Spin conditions in density-matrix bounds: IrH, (10e, 7o)

The bond length is set to 1.55 Å. H is the Coulomb Hamiltonian of 10 electrons in the 7 natural orbitals of a CASSCF/def2-TZVP (core potential on Ir) solution, averaged equally over ³A₁ and ¹A₁, with 4 inner orbitals (2 a₁, 1 b₁, 1 b₂) kept full. This finite model is defined by its integrals in double precision, and its lower bounds say nothing about the continuum.

Orbitals (C2v labels; main atomic weights):
1 (b₁), 2 (b₂): Ir 5dπ
3 (a₁): σ; H 1s 60%, Ir 5d 26%
4 (a₂), 5 (a₁): Ir 5dδ
6 (a₁): σ on Ir; Ir 5d 53%, Ir 6s 43%
7 (a₁): σ*; Ir 6s 40%, H 1s 36%

The determinant Φ with occupations |2222110⟩ and unpaired spins up lies at −103.9980 hartree. E is H's lowest triplet eigenvalue, in millihartree (mEh) from there, and −E will be called the correlation energy. How much does each way of imposing the spin tighten the lower bound, and can the bounds order the triplet and the singlet of this H?

Energy bounds are rounded outwards (lower ones down, upper ones up). The gaps and percentages that follow come from the printed numbers, and are rounded up where marked ≤.

⟨H⟩ is linear in the one- and two-electron density matrices (the moments), so its minimum under conditions that every state obeys is a lower bound, here certified in interval arithmetic. The minimizing moments are called the optimum. With annihilators a, occupations n = a†a and their total N, ⟨B†B⟩ ≥ 0 for any linear combination B of monomials aa (D), a†a† (Q) or a†a (G). For aaa (T1) or a†aa (T2), the three-electron terms cancel in ⟨B†B + BB†⟩ ≥ 0. T2′ is ⟨B†B + CC†⟩ ≥ 0, where C is of type a†aa and B adds single annihilators to it.

Full CI (45 ³A₁ functions) gives a state Ψ with the leading weights |2222110⟩ 0.972, |2202112⟩ 0.019, |2212111⟩ 0.0051, |2022211⟩ 0.00061, |0222211⟩ 0.00061, |2202121⟩ 0.00056 and occupations 1.998, 1.998, 1.955, 2.000, 1.001, 1.000, 0.047. Ψ proves E ≤ −24.129 and is numerically exact, so a lower bound's gap to that is its own slack. The lowest singlet (¹A₁, led by |2222200⟩ 0.426, |2222020⟩ 0.277) is at most −2.682 and the lowest quintet (⁵B₁, led by |1222111⟩ 0.515, |2121211⟩ 0.420) is at most 244.4.

With only ⟨X(N − 10)⟩ = 0, for X = 1 or a†a, every spin is admitted. ⟨X(S_z − 1)⟩ = 0 admits every S ≥ 1. ⟨S²⟩ = 2 on spin-averaged moments admits mixtures, such as 2/3 singlet and 1/3 quintet (2/3×0 + 1/3×6 = 2). Those trial states give 2/3×(−2.682) + 1/3×244.4 ≈ 79.7, which is above E, so this mixture does no harm. One can also fix ⟨S²⟩ together with any S_z of the triplet. In the top component, S_z = 1, which is Ψ's and has 6 ↑ and 4 ↓ electrons, ⟨S₋S₊⟩ = 2 − 1×2 = 0, so ⟨XS₊⟩ = 0 as well.

Lower bounds on E, with gaps over the correlation energy (– was not run):
imposed | moments | DQG | DQG+T1 | DQG+T1+T2′ | seconds | ⟨S²⟩ at DQG
no spin | 215 | −28.86 (20%) | −26.70 (11%) | −24.281 (0.63%) | 0.2/0.3/1.3 | 1.93
S², averaged | 215 | −28.64 (19%) | −26.44 (9.6%) | −24.278 (0.62%) | 0.1/0.2/1.4 | 2.00
S_z = 1 alone | 513 | −24.310 (0.75%) | −24.256 (0.53%) | – | 0.4/0.8 | 2.00
S², S_z = 0 | 513 | −28.34 (17%) | −26.31 (9.0%) | – | 0.3/0.6 | 2.00
S², S_z = 1, S₊ | 513 | −24.299 (0.70%) | −24.253 (0.51%) | −24.130 (≤ 0.0042%) | 0.3/0.6/6.0 | 2.00

The top component closes 96% of the averaged DQG gap.

Even in the top component, the DQG optimum violates T1, for example on orbitals 1 [Ir 5dπ], 3 [σ], 6 [σ on Ir] and 7 [σ*]. Take B₁ = a₃↓a₃↑a₁↓, B₂ = a₇↓a₆↑a₁↓ and B₃ = a₇↓a₃↑a₁↓ (braces are anticommutators).
rounded mean of | Ψ | DQG
{B₁†, B₁} = n₁↓n₃↑n₃↓ + (1−n₁↓)(1−n₃↑)(1−n₃↓) = 1 − n₁↓ − n₃↑ − n₃↓ + n₁↓n₃↑ + n₁↓n₃↓ + n₃↑n₃↓ | 0.97360 | 0.97280
{B₂†, B₂} = n₁↓n₆↑n₇↓ + (1−n₁↓)(1−n₆↑)(1−n₇↓) | 0.02054 | 0.02027
{B₃†, B₃} = n₁↓n₃↑n₇↓ + (1−n₁↓)(1−n₃↑)(1−n₇↓) | 0.00183 | 0.00128
{B₁†, B₂} = [n₁↓ + (1−n₁↓)]a†₃↑a†₃↓a₇↓a₆↑ = a†₃↑a†₃↓a₇↓a₆↑ | 0.00263 | 0.00265
{B₁†, B₃} = [n₁↓n₃↑ − (1−n₁↓)(1−n₃↑)]a†₃↓a₇↓ = −(1 − n₁↓ − n₃↑)a†₃↓a₇↓ | 0.03452 | 0.03360
{B₂†, B₃} = [n₁↓n₇↓ − (1−n₁↓)(1−n₇↓)]a†₆↑a₃↑ = −(1 − n₁↓ − n₇↓)a†₆↑a₃↑ | −0.00246 | −0.00244
For B = B₁ − 3B₂ − 23B₃, the last column gives ⟨B†B + BB†⟩ = 0.97280 + 9×0.02027 + 529×0.00128 − 6×0.00265 − 46×0.03360 − 138×0.00244 = −0.06587, against 0.18335 in Ψ. Alone, this 3×3 block gains next to nothing.

There too, the DQG optimum violates T2, for example on orbitals 1 [Ir 5dπ] and 6 [σ on Ir]. For B = a†₁↑a₆↓a₁↓, {B†, B} = (1−n₁↑)n₁↓n₆↓ + n₁↑(1−n₁↓)(1−n₆↓) = n₁↑ − n₁↑n₁↓ − n₁↑n₆↓ + n₁↓n₆↓ has the rounded mean 0.0000 in Ψ, but −0.0005 in that optimum. Alone, this inequality gives E ≥ −24.295, closing 2.4% of the gap.

With averaged moments, the DQG optimum violates T1, for example on orbitals 1 [Ir 5dπ], 3 [σ] and 7 [σ*]. For B = a₇↑a₃↓a₁↑, {B†, B} = n₁↑n₃↓n₇↑ + (1−n₁↑)(1−n₃↓)(1−n₇↑) = 1 − n₁↑ − n₃↓ − n₇↑ + n₁↑n₃↓ + n₁↑n₇↑ + n₃↓n₇↑ has the mean 0.0018 in the averaged Ψ, but −0.0019 in that optimum.

The singlet is bounded with averaged moments and ⟨S²⟩ = 0. With the top component's bounds and the two trial energies, that encloses its height above the triplet.
conditions | singlet ≥ | at least | at most
DQG | −8.55 | −8.55 − (−24.129) = 15.579 | −2.682 − (−24.299) = 21.617
DQG+T1 | −6.59 | −6.59 − (−24.129) = 17.539 | −2.682 − (−24.253) = 21.571
DQG+T1+T2′ | −2.902 | −2.902 − (−24.129) = 21.227 | −2.682 − (−24.130) = 21.448
DQG proves that the triplet is the lower of the two in these orbitals, and the last rung pins the splitting to a width of 0.221, or 1.0% of the trial energies' difference.